Anticommuting sets for a compass model in a field on an infinite decorated chain of three sites per cell

Each site has a spin ½ with Pauli matrices X, Y, Z, and a string is a product of these. H is the sum of h over all shifts of the site numbers by multiples of 3. Enclose the ground-state energy per cell, e₀, for
  (a) h = −3Y₁Y₂ − 3Z₁Z₃ − X₁X₄ − 2Z₁ − 2Z₂ − 2Z₃
  (b) h = −2X₁X₂ − 2Y₁Y₃ − 2Z₁Z₄ − Y₁ − Y₂ − Y₃
  (c) h = −Z₁Z₂ − X₁X₃ − 3Y₁Y₄ − Y₁ − Y₂ − Y₃

Bounds are rounded outwards (lower ones down, upper ones up). Percentages come from the rounded numbers as printed.

(a) Giving each term its own lowest eigenvalue, e₀ ≥ −13. After averaging the state over shifts, a string and its shifts have the same mean. These terms anticommute:
  Y₁Y₂ with Z₁Z₃, X₁X₄, Z₁, Z₂
  Z₁Z₃ with X₁X₄
  X₁X₄ with Z₁, Y₄Y₅, Z₄Z₆, Z₄
A sum Σ aP of mutually anticommuting strings squares to Σ a², so it is at least −√(Σ a²). Splitting the terms into such groups,
  −3Y₁Y₂ − 3Z₁Z₃ − X₁X₄ ≥ −√(9 + 9 + 1) = −√19
  −2Z₁ − 2Z₂ − 2Z₃ ≥ −6 (term by term)
and e₀ ≥ −6 − √19 ≥ −10.3589.

Putting a = ⟨P⟩ gives Σ⟨P⟩² ≤ 1 on any such set. These inequalities can be added with weights, even where the sets overlap. The weighted sets
  2 × {Y₁Y₂, Z₂}
  2 × {Z₃}
  3 × {Y₁Y₂, Z₁Z₃, X₁X₄}
  2 × {Y₁Y₂, X₁X₄, Z₁}
add up to 7⟨Y₁Y₂⟩² + 3⟨Z₁Z₃⟩² + 5⟨X₁X₄⟩² + 2⟨Z₁⟩² + 2⟨Z₂⟩² + 2⟨Z₃⟩² ≤ 9. By Cauchy–Schwarz, with each squared coupling divided by its coefficient in that sum,
  ⟨h⟩² ≤ 9·(9/7 + 9/3 + 1/5 + 4/2 + 4/2 + 4/2) = 3303/35,
so e₀ ≥ −9.7145.

For an upper bound, take the state (unnormalized, with Z = 1 on ↑), repeated every three sites:
  5|↑↑↑⟩ − |↓↓↑⟩ on sites 1, 2 and 3, with ⟨X₁⟩ = 0, ⟨Z₁⟩ = ⟨Z₂⟩ = ⟨Z₁Z₃⟩ = 12/13, ⟨Z₃⟩ = 1, ⟨Y₁Y₂⟩ = 5/13
A term's mean is the product of its parts' means in the blocks. This gives ⟨h⟩ = −3·(5/13) − 3·(12/13) − 2·(12/13) − 2·(12/13) − 2 = −125/13 ≤ −9.6153.

Hence −9.7145 ≤ e₀ ≤ −9.6153, a gap of 1.0% of the trial energy's depth below the spectrum's mean (at 0). A ring of 12 sites gives −9.660 (uncertified).

(b) Term by term, e₀ ≥ −9. These terms anticommute:
  X₁X₂ with Y₁Y₃, Z₁Z₄, Y₁, Y₂
  Y₁Y₃ with Z₁Z₄
  Z₁Z₄ with Y₁, X₄X₅, Y₄Y₆, Y₄
Grouping the terms,
  −2X₁X₂ − 2Y₁Y₃ − 2Z₁Z₄ ≥ −√(4 + 4 + 4) = −2√3
  −Y₁ − Y₂ − Y₃ ≥ −3 (term by term)
and e₀ ≥ −3 − 2√3 ≥ −6.4642.

The weighted sets
  3 × {X₁X₂, Y₂}
  3 × {Y₃}
  8 × {X₁X₂, Y₁Y₃, Z₁Z₄}
  4 × {X₁X₂, Z₁Z₄, Y₁}
add up to 15⟨X₁X₂⟩² + 8⟨Y₁Y₃⟩² + 12⟨Z₁Z₄⟩² + 4⟨Y₁⟩² + 3⟨Y₂⟩² + 3⟨Y₃⟩² ≤ 18. By Cauchy–Schwarz,
  ⟨h⟩² ≤ 18·(4/15 + 4/8 + 4/12 + 1/4 + 1/3 + 1/3) = 363/10,
so e₀ ≥ −11√30/10 ≥ −6.0250.

For an upper bound, take the state, repeated every three sites:
  −2i|↑↑↑⟩ + 2|↑↑↓⟩ + 3|↑↓↑⟩ + 3i|↑↓↓⟩ + 2|↓↑↑⟩ + 2i|↓↑↓⟩ + i|↓↓↑⟩ − |↓↓↓⟩ on sites 1, 2 and 3, with ⟨Y₁⟩ = ⟨Y₁Y₃⟩ = 7/9, ⟨Z₁⟩ = ⟨X₁X₂⟩ = 4/9, ⟨Y₂⟩ = 8/9, ⟨Y₃⟩ = 1
This gives ⟨h⟩ = −2·(4/9) − 2·(7/9) − 2·(4/9)·(4/9) − 7/9 − 8/9 − 1 = −446/81 ≤ −5.5061.

Hence −6.0250 ≤ e₀ ≤ −5.5061, a gap of 9.4% of the trial energy's depth below the spectrum's mean (at 0). A ring of 12 sites gives −5.788.

(c) Term by term, e₀ ≥ −8. These terms anticommute:
  Z₁Z₂ with X₁X₃, Y₁Y₄, Y₁, Y₂
  X₁X₃ with Y₁Y₄, Y₁, Y₃
  Y₁Y₄ with Z₄Z₅, X₄X₆
Grouping the terms,
  −Z₁Z₂ − X₁X₃ − 3Y₁Y₄ ≥ −√(1 + 1 + 9) = −√11
  −Y₁ − Y₂ − Y₃ ≥ −3 (term by term)
and e₀ ≥ −3 − √11 ≥ −6.3167.

The weighted sets
  1 × {Z₁Z₂, Y₂}
  1 × {Z₁Z₂, X₁X₃, Y₁}
  1 × {X₁X₃, Y₃}
  3 × {Z₁Z₂, X₁X₃, Y₁Y₄}
add up to 5⟨Z₁Z₂⟩² + 5⟨X₁X₃⟩² + 3⟨Y₁Y₄⟩² + ⟨Y₁⟩² + ⟨Y₂⟩² + ⟨Y₃⟩² ≤ 6. By Cauchy–Schwarz,
  ⟨h⟩² ≤ 6·(1/5 + 1/5 + 9/3 + 1 + 1 + 1) = 192/5,
so e₀ ≥ −8√15/5 ≥ −6.1968.

For an upper bound, take the state, repeated every three sites:
  4|↑↑↑⟩ + 5i|↑↑↓⟩ + 4i|↑↓↑⟩ − 4|↑↓↓⟩ + 4i|↓↑↑⟩ − 4|↓↑↓⟩ − 5|↓↓↑⟩ − 4i|↓↓↓⟩ on sites 1, 2 and 3, with ⟨Y₁⟩ = ⟨Y₂⟩ = ⟨Y₃⟩ = 72/73, ⟨X₁X₃⟩ = 8/73, ⟨Z₁Z₂⟩ = 9/73
This gives ⟨h⟩ = −9/73 − 8/73 − 3·(72/73)·(72/73) − 72/73 − 72/73 − 72/73 ≤ −6.1101.

Hence −6.1968 ≤ e₀ ≤ −6.1101, a gap of 1.4% of the trial energy's depth below the spectrum's mean (at 0). A ring of 12 sites gives −6.125.